Exactly solvable pieces for the spin-1 Heisenberg model on the bilayer honeycomb lattice, J = (1/4, 1)

Spins 1 sit on the infinite bilayer honeycomb lattice. Its 2D cell has four sites (A1 to A4), and A2(−1,0) is A2 shifted by (−1,0) cells. Each cell's eight bonds form two symmetry classes:
class 1, J₁ = 1/4: A1–A2, A1–A2(−1,0), A1–A2(0,−1), A3–A4, A3–A4(1,0), A3–A4(0,1) (in a layer, making separate nets)
class 2, J₂ = 1: A1–A4, A2–A3 (rungs, making dimers)
H = Σ J Sᵢ·Sⱼ counts each bond once, with ħ = 1. Bound the ground-state energy per site, e.

Decimal bounds are rounded outwards (lower ones down, upper ones up). Gaps and percentages come from the printed numbers.

Let cₖ be the mean of ⟨S·S⟩ over class k. The classes have 3/2 and 1/2 bonds per site, so e = (3/8)c₁ + (1/2)c₂. An operator inequality on a small piece, averaged over its symmetry copies, constrains c₁ and c₂ in any state. Minimizing e under such constraints gives a lower bound. A piece's sites are numbered as listed, and a sum of spins shares its letter with its quantum number.

Single bonds allow −2 ≤ c₁, c₂ ≤ 1, so e ≥ −7/4, with the optimum c = (−2, −2).

Stars.
(a) On the two-arm star {A1, A2, A4}, K = S₂+S₃ and T = S₁+K give S₁·K = (1/2)T(T+1) − (1/2)K(K+1) − 1, with minimum −3 at (K, T) = (2, 1) (next −2 at (1, 0), then −1 at (1, 1) and (2, 2)). Its bonds 1–2 (class 1) and 1–3 (class 2) give c₁ + c₂ ≥ −3, which the last optimum's −4 violates.
By c₂ ≥ −2 and (a), e = (1/8)c₂ + (3/8)(c₁ + c₂) ≥ −1/4 − 9/8 = −11/8, now at c = (−1, −2).

Complete multipartite pieces.
(b) On the square {A1, A3, A2, A4} (opposite corners first), K = S₁+S₂, L = S₃+S₄ and T = K+L give K·L = (1/2)T(T+1) − (1/2)L(L+1) − (1/2)K(K+1), with minimum −6 at (K, L, T) = (2, 2, 0) (next −5 at (2, 2, 1)). Its bonds 1–3, 2–4 (class 1) and 1–4, 2–3 (class 2) give 2c₁ + 2c₂ ≥ −6, which the last optimum's −6 just meets.
They gain nothing, as c = (−1, −2) still satisfies the one inequality kept for these pieces.

Trial states give upper bounds.
Put A2 and A4 down and A1 and A3 up in every cell. Then 6 of 6 and 2 of 2 bonds are antiparallel, so c = (−1, −1) and e ≤ −7/8 = −0.875.
On each antiparallel bond of class 2, with i up and j down, now apply exp(−2iθ SˣᵢSʸⱼ), and write s = sin θ, u = cos θ. These gates commute, and a partner of spin S shortens a site's mean spin by u^(2S). Summing 2S over a site's partners gives m = 2. With g = uᵐ⁻¹, a gated bond's ⟨S·S⟩ is multiplied by gᵢgⱼ + s(gᵢ + gⱼ), and any other's by u^(2S) for each partner that its ends don't share:
  c₁ = −u⁴
  c₂ = −u² − 2su
At s = 0.35, c ≈ (−0.7700, −1.5332) and e ≤ −1.0553.
Or isolate the bonds {A1, A4} and {A2, A3}, repeated in every cell. Rotation-averaged ground states make all other bonds vanish. So e ≤ (−2 × 2)/4 = −1.

Each row keeps the pieces above it, except in the last column. Gaps run from the exact fractions above to the −1.0553 of the gated state, relative to its magnitude.
pieces added | inequalities kept for these pieces (the strongest for each left side) | e ≥ | gap | e ≥ from these and single bonds
single bonds | 4 | −1.7500 | 66% | −1.7500
stars | 4 | −1.3750 | 30% | −1.3750
complete multipartite pieces | 1 | −1.3750 | 30% | −1.3750
The last column also rests on:
  for complete multipartite pieces, e = (1/8)c₂ + (3/16)(2c₁ + 2c₂) ≥ −1/4 − 9/8 = −11/8
Of the inequalities kept in all rows together, three aren't printed above, as no bound in the table needs them.

So −1.3750 ≤ e ≤ −1.0553. The gated state leaves slack 0.4668 in c₂ ≥ −2 and 0.6968 in (a). Multiplied by 1/8 and 3/8, that is 18% and 82% of the gap of 0.3197. With e ≤ −1.0553, the inequalities above force c₁ ≤ −0.147; c₂ ≤ −0.610.

Varying J₁ alone also uses:
  3c₁ ≥ −4, from equal weights on the three-arm star {A1, A2, A2(−1,0), A2(0,−1)}
  3c₁ + c₂ ≥ −5, from equal weights on the four-arm star {A1, A2, A4, A2(−1,0), A2(0,−1)}
The bound is then a broken line:
J₁ | optimal c | e ≥
0 to 1 | (−1, −2) | −1 − (3/2)J₁
1 to 2 | (−4/3, −1) | −1/2 − 2J₁